A sum of squares for the cluster model in a field on an infinite zigzag ladder

Each site has a spin ½ with Pauli matrices X, Y, Z, and a string is a product of these. H is the sum of h over all shifts of the site numbers by multiples of 2. Enclose the ground-state energy per cell, e₀, for
  (a) h = −Z₁Z₂X₃Z₄Z₅ − Z₂Z₃X₄Z₅Z₆ − 3X₁ − X₂
  (b) h = −4Z₁Z₂X₃Z₄Z₅ − 2Z₂Z₃X₄Z₅Z₆ − Y₁ − 3Y₂

Bounds are rounded outwards (lower ones down, upper ones up). Unless stated otherwise, percentages come from the rounded numbers as printed.

(a) Giving each term its own lowest eigenvalue, e₀ ≥ −6. The aim is to write the energy as a constant plus squares A†A, whose means cannot be negative. H is unchanged by shifts. Average the ground state over them, and write ≃ between operators that then have equal means. In A†A, two strings with real coefficients leave a cross term only if they commute, and a relative factor i reverses that. Take
  A₁ = 3 − 3X₂ − iZ₁Z₂X₃Z₄Y₅ − Z₁Z₂X₃X₆Z₇Z₈
    A₁†A₁ = 20 − 18X₂ − 6Z₁Z₂X₃X₆Z₇Z₈ + 6Z₁Y₂X₃Z₄Y₅
  A₂ = 10 − 3Z₁Z₂X₃Z₄Z₅ − 3Z₄Z₅X₆Z₇Z₈ − 9X₅ + iZ₁Y₂X₃Z₄Z₅
    A₂†A₂ = 200 − 60Z₁Z₂X₃Z₄Z₅ − 60Z₄Z₅X₆Z₇Z₈ − 180X₅ + 18Z₁Z₂X₃X₆Z₇Z₈ − 6X₂ − 18Z₁Y₂X₃Z₄Y₅ ≃ 200 − 60Z₁Z₂X₃Z₄Z₅ − 60Z₂Z₃X₄Z₅Z₆ − 180X₁ + 18Z₁Z₂X₃X₆Z₇Z₈ − 6X₂ − 18Z₁Y₂X₃Z₄Y₅
Let W = 3A₁†A₁ + A₂†A₂, and compare it with the energy term by term:
operator | coefficient in W | in 60h
Z₁Z₂X₃Z₄Z₅ | −60 | −60
Z₂Z₃X₄Z₅Z₆ | −60 | −60
X₁ | −180 | −180
X₂ | 3·(−18) − 6 = −60 | −60
Z₁Z₂X₃X₆Z₇Z₈ | 3·(−6) + 18 = 0 | 0
Z₁Y₂X₃Z₄Y₅ | 3·6 − 18 = 0 | 0
1 | 3·20 + 200 = 260 | 0
So 60h ≃ W − 260. As ⟨W⟩ ≥ 0, e₀ ≥ −13/3 ≥ −4.3334.

For an upper bound, take the state with X₁ = X₂ = 1, repeated every two sites. Only products of the fixed strings have nonzero means, so ⟨Z₁Z₂X₃Z₄Z₅⟩ = ⟨Z₂Z₃X₄Z₅Z₆⟩ = 0. This gives ⟨h⟩ = −3 − 1 = −4.

Hence −4.3334 ≤ e₀ ≤ −4, a gap of 8.3% of the trial energy's depth below the spectrum's mean (at 0). A ring of 12 sites gives −4.131 (uncertified). Of the unrounded lower bound's slack in that ring, in shares rounded to add up, the squares in turn hold 39%, 61%.

(b) Term by term, e₀ ≥ −10. Average as before. Take
  A₁ = 5Z₂Z₃X₄Z₅X₆ + 2Z₃Z₄X₅Z₆X₇ − 6Z₃Z₄X₅X₆Z₇
    A₁² = 65 − 60Z₂Y₄Y₅Z₇ − 24Y₆Y₇ ≃ 65 − 60Z₂Y₄Y₅Z₇ − 24Y₂Y₃
  A₂ = 6 − 2Z₂Z₃X₄Z₅Z₆ − 4Z₃Z₄X₅Z₆Z₇ − 3Y₄ − Y₅
    A₂² = 66 − 24Z₂Z₃X₄Z₅Z₆ − 48Z₃Z₄X₅Z₆Z₇ − 36Y₄ − 12Y₅ + 16Z₂Y₄Y₅Z₇ + 6Y₄Y₅ ≃ 66 − 24Z₂Z₃X₄Z₅Z₆ − 48Z₁Z₂X₃Z₄Z₅ − 36Y₂ − 12Y₁ + 16Z₂Y₄Y₅Z₇ + 6Y₂Y₃
Let W = A₁² + 4A₂²:
operator | in W | in 48h
Z₁Z₂X₃Z₄Z₅ | 4·(−48) = −192 | −192
Z₂Z₃X₄Z₅Z₆ | 4·(−24) = −96 | −96
Y₁ | 4·(−12) = −48 | −48
Y₂ | 4·(−36) = −144 | −144
Z₂Y₄Y₅Z₇ | −60 + 4·16 = 4 | 0
Y₂Y₃ | −24 + 4·6 = 0 | 0
1 | 65 + 4·66 = 329 | 0
So 48h ≃ W − 329 − 4Z₂Y₄Y₅Z₇. As ⟨W⟩ ≥ 0 and no string's mean exceeds 1 in size, e₀ ≥ (−329 − 4)/48 = −111/16 = −6.9375.

For an upper bound, start from the uniform mixture with Z₁Z₂X₃Z₄Z₅ = Z₂Z₃X₄Z₅Z₆ = 1, repeated every two sites. With c = cos θ and s = sin θ, U = exp(iθG/2) has U†PU = cP + i·sPG if P anticommutes with G. Apply U, with all its repeats, for
  G = Z₂Z₃Z₄Z₅Z₆, c₁ = 40/41, s₁ = −9/41
Only products of the fixed strings have nonzero means in the starting state, so ⟨Z₁Z₂X₃Z₄Z₅⟩ = c₁² = 1600/1681, ⟨Z₂Z₃X₄Z₅Z₆⟩ = c₁³ = 64000/68921, ⟨Y₁⟩ = 0, ⟨Y₂⟩ = −c₁²s₁ = 14400/68921. This gives ⟨h⟩ = −4·(1600/1681) − 2·(64000/68921) − 3·(14400/68921) ≤ −6.2912.

Hence −6.9375 ≤ e₀ ≤ −6.2912, a gap of 10% of the trial energy's depth below the spectrum's mean (at 0). A ring of 12 sites gives −6.369. The squares hold 22%, 78%, and the leftover terms under 1%.